Sum-rule bounds on the Van Vleck susceptibility of NCl₂⁺

NCl₂⁺ lies in the yz plane, with z pointing from N along the bisector of its two equal bonds. It has N–Cl = 1.63 Å and ∠ClNCl = 118°. Ĥ is the Coulomb Hamiltonian of 8 electrons (32 more are frozen) in 8 orbitals: 2b₁² 7b₂² 2a₂² 9a₁² of Hartree–Fock (RHF) in aug-cc-pVDZ, and the 4 virtual combinations spanning their coupled response to a magnetic field along x. Its rounded integrals define a finite-basis problem, not the continuum one. Energies are in Eh, with totals counted from E(RHF) = −972.967 Eh. The Fock levels are 2b₁ −0.868 (69% on Cl), 7b₂ −0.754 (100% on Cl), 2a₂ −0.746 (100% on Cl), 9a₁ −0.729 (72% on Cl), v₁ −0.064, v₂ −0.025, v₃ 0.223 and v₄ 0.301. Percentages are uncertified weights of orbitals on sets of like atoms and, below, of vectors in excitations i → a of the RHF determinant (only the largest are listed).

ψ is the lowest of 468 ¹A₁ states (in C₂v). An excited state n, at ω above it, has strength s = |⟨n|L_x|ψ⟩|², with the electrons' angular momentum taken about the centre of nuclear charge. Bound ξ_xx = ½Σs/ω in atomic units, from the sums m_k = Σsωᵏ, which are expectation values in ψ, and a sharp floor under ω. Bounds are rounded outwards. Widths are taken from the printed bounds; other table entries, intermediate steps and diagnostics use unrounded values.

L_x takes ψ into 432 excited ¹B₂ states, as 37% 9a₁ → v₃, 35% 7b₂ → v₂ and 16% 2a₂ → v₁. The lowest (59% 2a₂ → v₁) has ω ≥ Δ = 0.422. Both ψ and Δ come from an untimed diagonalization, and are then verified. The sums are m₀ = 23.1816, m₁ = 14.2181, m₂ = 9.26182 and m₃ = 6.42793. Putting every ω at Δ gives Unsöld's ξ_xx ≤ ½m₀/Δ = 11.591/0.422 ≈ 27.5. The mean is a₁ = m₁/m₀ = 0.61333, so by convexity ξ_xx ≥ 11.591/0.61333 ≈ 18.8. With the variance b₁² = m₂/m₀ − a₁² ≈ 0.02335, the worst case is a 2×2 matrix with elements a₁, b₁ and a* that has one level at Δ. That needs a* = 0.422 + 0.02335/(0.61333 − 0.422) ≈ 0.544, so ξ_xx ≤ 11.591/(0.61333 − 0.02335/0.5441) ≈ 20.4. From m₃ the true element is a₂ ≈ 0.7670, and 11.591/(0.61333 − 0.02335/0.7670) ≈ 19.88 is a lower bound again. In general the sums through m_2k fix k Lanczos steps, and ξ_xx = ½m₀/(a₁ − b₁²/(a₂ − b₂²/…)). As the derivatives of 1/ω alternate in sign, this is too low when cut off after a_k (Gauss), and too high when closed by the a* that puts a pole at Δ (Radau):
k | a_k | b_k | a* | ξ_xx ≥ | ≤ | width/middle
1 | 0.6133 | 0.1528 | 0.5441 | 18.8 | 20.4 | 8.2%
2 | 0.7670 | 0.2234 | 0.6459 | 19.88 | 20.01 | 0.65%
3 | 1.275 | 0.5294 | 0.8676 | 19.941 | 19.962 | 0.11%
4 | 1.676 | 0.5773 | 0.8342 | 19.9502 | 19.9537 | 0.018%

The 4 steps take 1 ms. At k = 2, Gauss puts the rounded strengths 16.80 at 0.519 and 6.38 at 0.861, and Radau 5.61 at 0.422, 15.08 at 0.624 and 2.48 at 0.980. The uncertified spectrum's main lines are 11.9 at 0.486 (61% 7b₂ → v₂), 8.08 at 0.694 (92% 9a₁ → v₃) and 2.49 at 0.902 (83% 2b₁ → v₄). Radau's pole at Δ gives 33% of its bound, but the real level only 1.2% of ξ_xx. The upper side has 43% of the unrounded slack.

For comparison, coupled Hartree–Fock with all electrons and all of aug-cc-pVDZ gives ξ_xx = 27.9 (uncertified).